Counting the bound states of the well r³/(1 + r)⁷

In the continuum in three dimensions, H = −∇² + V(r) (ħ = 1, mass ½), with V(r) = −3000r³/(1 + r)⁷. For E = 0, −5 and −13, limit the number N(ℓ) of levels below E with angular momentum ℓ, and the total Σ(2ℓ + 1)N(ℓ).

Limits and their constants are rounded outwards to the digits shown (lower ones down, upper ones up), before being turned into whole counts. The tables' limits and the percentages come from the printed numbers.

In t = ln r, N(ℓ) counts the levels of −d²/dt² − q below −λ², where λ = ℓ + ½ and q = r²(E − V). At E = 0, q = 3000r⁵/(1 + r)⁷, which peaks at r ≈ 2.5. As q ≤ 45.54 ≤ 7.5², only ℓ ≤ 6 can count (Hardy). Each nodal interval needs its own share of ∫q₊^p dt, where q₊ = max(q, 0) (Bargmann for p = 1, otherwise Glaser–Martin–Grosse–Thirring):
∫q₊ dt = 100, times 1/2, gives N ≤ 50.00/λ
∫q₊² dt = 450000/143 ≈ 3146.9, times 3/16, gives N ≤ 590.1/λ³
∫q₊⁴ dt = 15000000000/3289 ≈ 4560700, times 945/8192, gives N ≤ 526200/λ⁷
Solvable wells in t, with y ∝ r^b, give both limits. Pöschl and Teller's c + Ay/(1 + y)² has ⌈(√(A + b²/4) − 2√(λ² − c))/b − ½⌉ levels. A negative count means none. Interval arithmetic proves:
(a) Aimed at ℓ = 4, y = (r/2.6)^(3/2) allows q ≥ −13.06 + 232y/(1 + y)², so N ≥ ⌈29/3 − 4√(λ² + 13.06)/3⌉.
(b) Aimed at ℓ = 0, y = (r/2.9)² allows q ≥ −0.7 + 176y/(1 + y)², so N ≥ ⌈6.152 − √(λ² + 0.7)⌉.
(c) Aimed at ℓ = 4, y = (r/2.6)² allows q ≤ 6.62 + 164y/(1 + y)², so N ≤ ⌈5.923 − √(λ² − 6.62)⌉ for λ² > 6.62.
(d) Aimed at ℓ = 0, y = (r/3.1)² allows q ≤ 0.04 + 276y/(1 + y)², so N ≤ ⌈7.822 − √(λ² − 0.04)⌉.
The table has the three integral limits that depend on λ, which are to be rounded down, and the lettered ones, which are to be rounded up. Then come the range that all the limits prove, and the true N from a validated node count.
ℓ | p=1 | p=2 | p=4 | (a) | (b) | (c) | (d) | proved | N
0 | 100 | 4730 | 67400000 | 4.80 | 5.17 | none | 7.37 | 6–8 | 7
1 | 33.4 | 175 | 30800 | 4.44 | 4.43 | none | 6.34 | 5–7 | 6
2 | 20.0 | 37.8 | 863 | 3.80 | 3.51 | none | 5.34 | 4–6 | 5
3 | 14.3 | 13.8 | 81.8 | 2.95 | 2.55 | 3.56 | 4.33 | 3–4 | 4
4 | 11.2 | 6.48 | 14.1 | 1.97 | 1.57 | 2.24 | 3.33 | 2–3 | 3
5 | 9.10 | 3.55 | 3.46 | 0.89 | 0.58 | 1.07 | 2.33 | 1–2 | 1
6 | 7.70 | 2.15 | 1.08 | −0.25 | −0.41 | −0.04 | 1.33 | 0 | 0
The total, 116, is bracketed by 6 + 15 + 20 + 21 + 18 + 11 = 91 and 8 + 21 + 30 + 28 + 27 + 22 = 136. For ℓ ≤ 6, Bargmann alone allows 686, and all the integrals 490. Numerically, as λ rises from ½, N drops at λ ≈ 0.6418, 1.7269, 2.7275, 3.6760, 4.5879, 5.4722 and 6.3345. These have Σλ ≈ 25.1668 and Σλ³ ≈ 589.991, which are 50% and 99.98% of their Lieb–Thirring limits, 50.00 and 590.1.

At E = −5, q = 3000r⁵/(1 + r)⁷ − 5r², which peaks at r ≈ 1.6 and vanishes at 0.172 and 2.98. As q ≤ 26.38 ≤ 5.5², only ℓ ≤ 4 can count. The integrals are about 30.933, 598.99 and 301750, so N ≤ 15.47/λ, 112.4/λ³ and 34810/λ⁷.
Morse's c + A(2y − y²) has ⌈(√A − √(λ² − c))/|b| − ½⌉ levels.
(a) Aimed at ℓ = 3, y = r/1.6 allows q ≥ −27.98 + 54(2y − y²), so N ≥ ⌈6.848 − √(λ² + 27.98)⌉.
(b) Aimed at ℓ = 0, y = (r/1.7)^(5/4) allows q ≥ −9.57 + 35(2y − y²), so N ≥ ⌈4.232 − 4√(λ² + 9.57)/5⌉.
(c) Aimed at ℓ = 0, y = (r/1.5)³ allows q ≤ 124y/(1 + y)², so N ≤ ⌈3.246 − 2λ/3⌉.
ℓ | p=1 | p=2 | p=4 | (a) | (b) | (c) | proved | N
0 | 30.94 | 900 | 4460000 | 1.53 | 1.72 | 2.92 | 2–3 | 3
1 | 10.4 | 33.4 | 2040 | 1.34 | 1.48 | 2.25 | 2–3 | 2
2 | 6.19 | 7.20 | 57.1 | 0.99 | 1.05 | 1.58 | 2 | 2
3 | 4.42 | 2.63 | 5.42 | 0.50 | 0.49 | 0.92 | 1 | 1
4 | 3.44 | 1.24 | 0.94 | −0.10 | −0.14 | 0.25 | 0 | 0
The total, 26, is bracketed by 2 + 6 + 10 + 7 = 25 and 3 + 9 + 10 + 7 = 29.

At E = −13, q = 3000r⁵/(1 + r)⁷ − 13r², which peaks at r ≈ 1.2 and vanishes at 0.302 and 1.80. As q ≤ 11.24 ≤ 3.5², only ℓ ≤ 2 can count. The integrals are about 9.7930, 81.171 and 7399.2, so N ≤ 4.897/λ, 15.22/λ³ and 853.6/λ⁷.
(a) Aimed at ℓ = 0, y = (r/1.2)^(3/2) allows q ≥ −4.8 + 15(2y − y²), so N ≥ ⌈2.081 − 2√(λ² + 4.8)/3⌉.
(b) Aimed at ℓ = 0, y = (r/1.1)⁴ allows q ≤ 0.04 + 56y/(1 + y)², so N ≤ ⌈1.437 − √(λ² − 0.04)/2⌉.
ℓ | p=1 | p=2 | p=4 | (a) | (b) | proved | N
0 | 9.80 | 122 | 110000 | 0.58 | 1.21 | 1–2 | 1
1 | 3.27 | 4.51 | 49.96 | 0.31 | 0.70 | 1 | 1
2 | 1.96 | 0.98 | 1.40 | −0.14 | 0.20 | 0 | 0
The total, 4, is bracketed by 1 + 3 = 4 and 2 + 3 = 5.